Is the CCSD density matrix that of any state? Performic acid (HOOCHO) with O1–O2 at 2 Å, (8e, 8o)

The model geometry is planar Cs, with these bond lengths in Å: O1–O2 1.40; C–O2 1.32; C–O3 1.20; O1–H1 0.99; C–H2 1.10. Angles: O1–O2–C 113°, O3–C–O2 125°, H2–C–O2 108°, H1–O1–O2 103°. Dihedrals: O1–O2–C–O3 0°, H1–O1–O2–C 0°. From there O1–O2 is set to 2 Å, the pieces moving rigidly. H is the Coulomb Hamiltonian of 8 electrons in the 8 natural orbitals of a ¹A′ CASSCF/cc-pVDZ solution, with 12 inner orbitals (10 a′, 2 a″) kept full. This finite model is defined by its integrals in double precision, and its lower bounds say nothing about the continuum.

Orbitals (Cs labels; main atomic weights):
1 (a′): σ(C–O3, C–H2); H2 1s 32%, C 2s 28%, C 2p 20%
2 (a′): σ(C–O3); O3 2p 48%, C 2p 37%
3 (a″): π(C–O3); O3 2p 69%, C 2p 29%
4 (a′): σ(O1–O2); O2 2p 50%, O1 2p 48%
5 (a′): σ*(O1–O2); O1 2p 51%, O2 2p 45%
6 (a″): π*(C–O3); C 2p 59%, O3 2p 30%
7 (a′): σ*(C–O3, C–H2); C 2s 39%, O3 2p 17%, H2 1s 16%
8 (a′): σ*(C–O3, C–H2); C 2p 39%, H2 1s 36%

The determinant Φ with occupations |22220000⟩ lies at −263.4153 hartree. E is H's lowest singlet eigenvalue, in millihartree (mEh) from there, and −E will be called the correlation energy. Which positivity conditions do the CCSD moments break, and does that take the CCSD energy below E?

Energy bounds are rounded outwards (lower ones down, upper ones up), and the Hartree–Fock, MP2, CCSD and CCSD(T) energies towards E. The bounds' gaps, and the percentages that follow, come from the printed numbers.

⟨H⟩ is linear in the one- and two-electron density matrices (the moments), so its minimum under conditions that every state obeys is a lower bound, here certified in interval arithmetic. The minimizing moments are called the optimum. With annihilators a, occupations n = a†a and their total N, ⟨B†B⟩ ≥ 0 for any linear combination B of monomials aa (D), a†a† (Q) or a†a (G). For aaa (T1) or a†aa (T2), the three-electron terms cancel in ⟨B†B + BB†⟩ ≥ 0. The moments are spin-invariant, and obey the sum rules ⟨X(N − 8)⟩ = ⟨XS_z⟩ = 0 for X = 1 or a†a.

Full CI (924 ¹A′ functions) gives a state Ψ with the leading weights |22220000⟩ 0.761, |22202000⟩ 0.194, |22020200⟩ 0.015, |21120110⟩ 0.0049, |22002200⟩ 0.0040, |11220011⟩ 0.0022. Ψ proves E ≤ −218.240 and is numerically exact, so a lower bound's gap to that is its own slack. MP2, CCSD (iterated from the CISD amplitudes) and CCSD(T) are floating-point values for the same H, on the restricted Hartree–Fock solution that Φ relaxes to. Its HOMO–LUMO gap is 0.46 hartree. In mEh from Φ, it lies at −2.030, MP2 at −143.327, CCSD at −217.084 and CCSD(T) at −218.010.

The CCSD moments are symmetrized matrix elements between its left (Λ) and right states. They obey the sum rules and give its energy, but since the two states differ, squares need not be positive. Like the optima, they are uncertified. In this selection, n with no arrow counts both spins, and S is an orbital's spin.
rounded mean of | Ψ | CCSD | DQG+T1+T2 | DQG
n₁ | 1.983 | 1.983 | 1.982 | 1.979
n₂ | 1.979 | 1.980 | 1.979 | 1.977
n₃ | 1.947 | 1.949 | 1.947 | 1.938
n₄ | 1.593 | 1.595 | 1.593 | 1.593
n₅ | 0.407 | 0.405 | 0.407 | 0.410
n₆ | 0.053 | 0.051 | 0.053 | 0.060
n₇ | 0.022 | 0.021 | 0.022 | 0.024
n₈ | 0.016 | 0.016 | 0.016 | 0.019
a†₅↑a†₅↓a₄↓a₄↑ | −0.402 | −0.401 | −0.402 | −0.401
a†₆↑a†₆↓a₃↓a₃↑ | −0.139 | −0.137 | −0.139 | −0.142
a†₇↑a†₇↓a₂↓a₂↑ | −0.042 | −0.042 | −0.043 | −0.046
S₃·S₆ | −0.007 | −0.007 | −0.007 | −0.007

An eigenvalue is the least value of a condition's mean square over B with coefficients of norm 1. For the CCSD moments:
condition | eigenvalue | its operator B
D | −0.00015 | 0.53 a₅↓a₅↑ + 0.41 a₈↓a₅↑ − 0.41 a₈↑a₅↓ + 0.31 a₇↓a₅↑ − 0.31 a₇↑a₅↓ + …
Q | −0.00019 | 0.46 a†₄↑a†₄↓ − 0.43 a†₂↑a†₄↓ + 0.43 a†₂↓a†₄↑ + 0.36 a†₁↑a†₁↓ − 0.28 a†₁↑a†₄↓ + …
G | −0.00044 | 0.43 a†₄↑a₅↑ + 0.43 a†₄↓a₅↓ − 0.29 a†₂↑a₅↑ − 0.29 a†₂↓a₅↓ − 0.28 a†₃↑a₆↑ + …
T1 | −0.00001 | 0.84 a₅↓a₅↑a₄↑ + 0.29 a₅↑a₄↓a₄↑ + 0.23 a₈↓a₅↑a₄↑ − 0.22 a₈↑a₅↑a₄↓ − 0.17 a₅↓a₅↑a₂↑ + …
T2 | −0.0034 | 0.53 a†₄↓a₅↓a₅↑ − 0.49 n₅↓a₄↑ − 0.48 n₅↑a₄↑ + 0.34 n₄↓a₄↑ − 0.14 n₆↑a₄↑ + …

CCSD violates D, for example on orbitals 3 [π(C–O3)], 4 [σ(O1–O2)], 5 [σ*(O1–O2)], 6 [π*(C–O3)] and 7 [σ*(C–O3, C–H2)]. Take B₁ = a₄↓a₃↑, B₂ = a₇↓a₆↑ and B₃ = a₆↑a₅↓.
rounded mean of | Ψ | CCSD
B₁†B₁ = n₃↑n₄↓ | 0.775696 | 0.771915
B₂†B₂ = n₆↑n₇↓ | 0.003657 | 0.003286
B₃†B₃ = n₅↓n₆↑ | 0.005545 | 0.000061
B₁†B₂ = a†₃↑a†₄↓a₇↓a₆↑ | −0.003372 | −0.003157
B₁†B₃ = a†₃↑a†₄↓a₆↑a₅↓ | 0.006752 | 0.005096
B₂†B₃ = −n₆↑a†₇↓a₅↓ | 0.000398 | 0.000420
For B = B₁ + 12B₂ − 90B₃, the last column gives ⟨B†B⟩ = 0.771915 + 144×0.003286 + 8100×0.000061 − 24×0.003157 − 180×0.005096 − 2160×0.000420 = −0.161049, against 44.060836 in Ψ.

CCSD violates Q, for example on orbitals 3 [π(C–O3)], 4 [σ(O1–O2)], 5 [σ*(O1–O2)] and 6 [π*(C–O3)]. Take B₁ = a†₅↑a†₆↑ and B₂ = a†₃↑a†₄↑.
rounded mean of | Ψ | CCSD
B₁†B₁ = (1−n₅↑)(1−n₆↑) = 1 − n₅↑ − n₆↑ + n₅↑n₆↑ | 0.775544 | 0.771740
B₂†B₂ = (1−n₃↑)(1−n₄↑) = 1 − n₃↑ − n₄↑ + n₃↑n₄↑ | 0.005430 | −0.000002
B₁†B₂ = a₆↑a₅↑a†₃↑a†₄↑ = a†₃↑a†₄↑a₆↑a₅↑ | 0.005212 | 0.003731
The last column's −0.000002 for B₂ is already impossible, and the cross term makes it worse. For B = B₁ − 125B₂, ⟨B†B⟩ = 0.771740 − 15625×0.000002 − 250×0.003731 = −0.192260, against 84.316294 in Ψ.

CCSD violates G, for example on orbitals 2 [σ(C–O3)], 4 [σ(O1–O2)] and 5 [σ*(O1–O2)]. Take B₁ = a†₅↑a₄↓, B₂ = a†₄↑a₅↓ and B₃ = a†₂↑a₅↓.
rounded mean of | Ψ | CCSD
B₁†B₁ = n₄↓(1−n₅↑) = n₄↓ − n₄↓n₅↑ | 0.796216 | 0.797118
B₂†B₂ = (1−n₄↑)n₅↓ = n₅↓ − n₄↑n₅↓ | 0.202959 | 0.202251
B₃†B₃ = (1−n₂↑)n₅↓ = n₅↓ − n₂↑n₅↓ | 0.002217 | 0.000082
B₁†B₂ = a†₄↓a₅↑a†₄↑a₅↓ = −a†₄↑a†₄↓a₅↓a₅↑ | 0.401694 | 0.401327
B₁†B₃ = a†₄↓a₅↑a†₂↑a₅↓ = −a†₂↑a†₄↓a₅↓a₅↑ | −0.002633 | −0.003380
B₂†B₃ = −n₅↓a†₂↑a₄↑ | −0.001007 | −0.001528
For B = 14B₁ − 27B₂ + 40B₃, the last column gives ⟨B†B⟩ = 196×0.797118 + 729×0.202251 + 1600×0.000082 − 756×0.401327 − 1120×0.003380 + 2160×0.001528 = −0.081025, against 3.108143 in Ψ.

CCSD violates T2, for example on orbitals 3 [π(C–O3)], 4 [σ(O1–O2)] and 5 [σ*(O1–O2)]. Take B₁ = a†₅↓a₄↓a₄↑, B₂ = n₃↓a₅↑ and B₃ = n₅↓a₅↑, with {B₁†, B₂} = 0 (braces are anticommutators).
rounded mean of | Ψ | CCSD
{B₁†, B₁} = n₄↑n₄↓(1−n₅↓) + (1−n₄↑)(1−n₄↓)n₅↓ = n₅↓ + n₄↑n₄↓ − n₄↑n₅↓ − n₄↓n₅↓ | 0.9988 | 0.9990
{B₂†, B₂} = n₃↓n₅↑ + n₃↓(1−n₅↑) | 0.9736 | 0.9744
{B₃†, B₃} = n₅↑n₅↓ + (1−n₅↑)n₅↓ | 0.2034 | 0.2026
{B₁†, B₃} = a†₄↑a†₄↓a₅↓a†₅↓a₅↓a₅↑ = a†₄↑a†₄↓a₅↓a₅↑ | −0.4017 | −0.4013
{B₂†, B₃} = n₃↓n₅↑n₅↓ + n₃↓(1−n₅↑)n₅↓ = n₃↓n₅↓ | 0.1979 | 0.2026
For B = 2B₁ − B₂ + 5B₃, the last column gives ⟨B†B + BB†⟩ = 4×0.9990 + 0.9744 + 25×0.2026 − 20×0.4013 − 10×0.2026 = −0.0166, against 0.0408 in Ψ.

The lower bounds L are:
conditions | L | gap over −E | seconds
DQ | −684.678 | 214% | 0.3
DQG | −226.433 | 3.8% | 0.5
DQG+T1 | −220.628 | 1.1% | 1
DQG+T1+T2 | −218.505 | 0.12% | 6.8
Each comes with an identity ⟨H⟩ − L = a sum of squares, which holds for any moments that obey the sum rules. Split by condition, the certificates found give, in mEh:
certificate | moments | D | Q | G | T1 | T2 | rounding | ⟨H⟩ − L
DQ | Ψ | 205.681 | 260.756 | – | – | – | 0.001 | 466.438
DQ | CCSD | 204.904 | 262.690 | – | – | – | 0.000 | 467.594
DQG | Ψ | 1.138 | 0.828 | 6.226 | – | – | 0.001 | 8.193
DQG | CCSD | 1.121 | 0.865 | 7.363 | – | – | 0.000 | 9.349
DQG+T1 | Ψ | 0.126 | 0.032 | 1.209 | 1.021 | – | 0.000 | 2.388
DQG+T1 | CCSD | 0.097 | 0.049 | 2.245 | 1.154 | – | −0.001 | 3.544
DQG+T1+T2 | Ψ | 0.001 | 0.005 | 0.126 | 0.006 | 0.126 | 0.001 | 0.265
DQG+T1+T2 | CCSD | 0.031 | 0.046 | 0.447 | 0.019 | 0.878 | 0.000 | 1.421

CCSD is at least 1.156 mEh above E (about 0.53% of −E), although no state has its moments. CCSD(T) is at least 0.230 mEh above E (about 0.11% of −E). MP2 is at least 74.913 mEh above E (about 34% of −E).